How a Zeeman field on C5 polarizes the rest of tropone

Tropone, C₇H₆O, is the planar ring C(O)–CH–CH–CH–CH–CH–CH, numbered 1 to 7 in that order, with O8 on C1. The ring atoms lie on a circle in the yz plane, with z pointing from its centre to C1 and numbers increasing from +z towards +y, and outside bonds are radial. Its bonds, and their symmetric copies, are C1–C2 = 1.47, C2–C3 = 1.37, C3–C4 = 1.43, C4–C5 = 1.37, C1–O8 = 1.24 and C–H = 1.09 Å. Ĥ is the Coulomb Hamiltonian of 8 π electrons (48 more are frozen) in 8 orbitals: π₁² π₂² π₃² π₄² of Hartree–Fock (RHF) in cc-pVDZ, and the 4 virtual π combinations closest to the STO-3G space. Its rounded integrals define a finite-basis problem, not the continuum one. Energies are in Eh, with totals counted from E(RHF) = −343.411 Eh. The Fock levels are π₁ −0.544 (31% on C1), π₂ −0.470 (24% each on C4 and C5), π₃ −0.402 (27% each on C3 and C6), π₄ −0.313, π₅ 0.132 (23% each on C2 and C7), π₆ 0.164 (27% on C1), π₇ 0.397 (26% each on C4 and C5) and π₈ 0.412 (34% on C1). Percentages are uncertified weights of orbitals on atoms and, below, of vectors in excitations i → a of the RHF determinant (only the largest are listed).

ψ is the lowest of 900 ¹A₁ states (in C₂v), with energy E₀. Let O_b be the π spin S_z on atom b, in Löwdin-orthogonalized projections of the valence STO-3G functions. Adding −εO_a to Ĥ, where a is C5, changes ⟨O_b⟩ by εR_b to first order. Bound R_b, first when b is C6. Bounds are rounded outwards. Widths are taken from the printed bounds; other table entries, intermediate steps and diagnostics use unrounded values.

As an exception, the self-response's ratio to the uncoupled one comes from the printed numbers. Its range is rounded outwards.

R_b = 2⟨f|K⁻¹|g⟩, where K = Ĥ − E₀, and f and g are O_aψ and O_bψ, both triplets. An untimed diagonalization, then verified, supplies ψ and the gap in K ⪰ Δ for each symmetry in which f has a part:
symmetry | states | lowest state | Δ | f consists of | ‖f‖ | ‖g‖ | ⟨f, g⟩
³A₁ | 1160 | 49% π₄ → π₆ | 0.174 | 21% π₃ → π₇ and 19% π₂ → π₆ | 0.1311 | 0.2821 | −0.0095
³B₂ | 1192 | 74% π₄ → π₅ | 0.137 | 24% π₂ → π₇ and 19% π₂ → π₅ | 0.3824 | 0.2878 | −0.0214

For any x and y, with residuals r = f − Kx and s = g − Ky, J = ⟨f, y⟩ + ⟨x, s⟩ is off by ⟨r|K⁻¹|s⟩. As ‖2K⁻¹ − 1/Δ‖ ≤ 1/Δ, R_b lies in 2J + (⟨r, s⟩ ± ‖r‖‖s‖)/Δ, summed over symmetries (Barnsley–Robinson). With x = y = 0 this is (−0.009543 ± 0.1311×0.2821)/0.174 + (−0.02144 ± 0.3824×0.2878)/0.137 ≈ [−1.23, 0.81]. Taking x = f/ω, with f's mean excitation energy ω = 0.375 and 0.255, and y likewise, gives −0.1407 + (−0.001649 ± 0.04852×0.1358)/0.174 + (−0.02346 ± 0.2041×0.1440)/0.137 ≈ [−0.58, −0.06]. Later rows make J stationary in larger spaces: the span of O_cψ over all atoms c, or excitations of the determinant. Widths are relative to the uncertified R_b = −0.291.
x and y | dimension | ms | 2J | centre shift | ± | R_b | relative width | R_a
x = y = 0 | 0 | 22 | 0 | −0.211 | 1.016 | [−1.23, 0.81] | 701% | [0.00, 2.34]
x ∝ f, y ∝ g | 2 | 31 | −0.141 | −0.181 | 0.252 | [−0.58, −0.06] | 179% | [1.23, 1.88]
span of all O_cψ | 7 | 31 | −0.171 | −0.159 | 0.204 | [−0.54, −0.12] | 144% | [1.34, 1.85]
singles | 16 | 49 | −0.166 | −0.311 | 1.177 | [−1.66, 0.71] | 814% | [0.92, 3.80]
up to doubles | 172 | 48 | −0.149 | −0.337 | 1.16 | [−1.65, 0.68] | 801% | [1.00, 3.90]
up to triples | 748 | 54 | −0.279 | −0.068 | 0.23 | [−0.58, −0.11] | 162% | [1.46, 2.06]
up to quadruples | 1604 | 97 | −0.279 | −0.071 | 0.159 | [−0.51, −0.19] | 110% | [1.49, 1.90]
up to quintuples | 2180 | 140 | −0.2905 | −0.0017 | 0.006 | [−0.299, −0.286] | 4.5% | [1.521, 1.537]

Pooling the symmetries, with one gap and total norms, would make the doubles' interval 1.2 times as wide. The 7 vectors made from the correlated ψ give an interval 5.5 times narrower than the 172 excitations of the determinant.

For all atoms, beside the uncertified sum over uncoupled RHF orbitals:
b | bonds from C5 | ⟨f, g⟩ | uncoupled | x ∝ f, y ∝ g | span of all O_cψ | up to quintuples | first of all the trial spaces to fix the sign
C5 | 0 | 0.1634 | 0.382 | [1.23, 1.88] | [1.34, 1.85] | [1.521, 1.537] | x ∝ f, y ∝ g
C4 | 1 | −0.1291 | −0.267 | [−1.67, −1.02] | [−1.64, −1.13] | [−1.328, −1.311] | x ∝ f, y ∝ g
C6 | 1 | −0.0310 | −0.042 | [−0.58, −0.06] | [−0.54, −0.12] | [−0.299, −0.286] | x ∝ f, y ∝ g
C3 | 2 | 0.0119 | 0.007 | [0.05, 0.56] | [0.14, 0.56] | [0.312, 0.325] | x ∝ f, y ∝ g
C7 | 2 | 0.0128 | 0.010 | [0.02, 0.62] | [0.15, 0.65] | [0.355, 0.370] | x ∝ f, y ∝ g
C1 | 3 | 0.0001 | −0.007 | [−0.042, 0.051] | [−0.010, 0.031] | [0.0103, 0.0128] | up to quintuples
C2 | 3 | −0.0256 | −0.071 | [−0.79, −0.19] | [−0.85, −0.34] | [−0.566, −0.551] | x ∝ f, y ∝ g
O8 | 4 | −0.0025 | −0.012 | [−0.079, −0.005] | [−0.071, −0.032] | [−0.0524, −0.0494] | x ∝ f, y ∝ g

Alternation of the sign with the number of bonds provably fails at C1 and O8. The uncoupled estimate has the wrong sign at C1. By the best bounds on R_a, the self-response is 3.98 to 4.03 times the uncoupled one.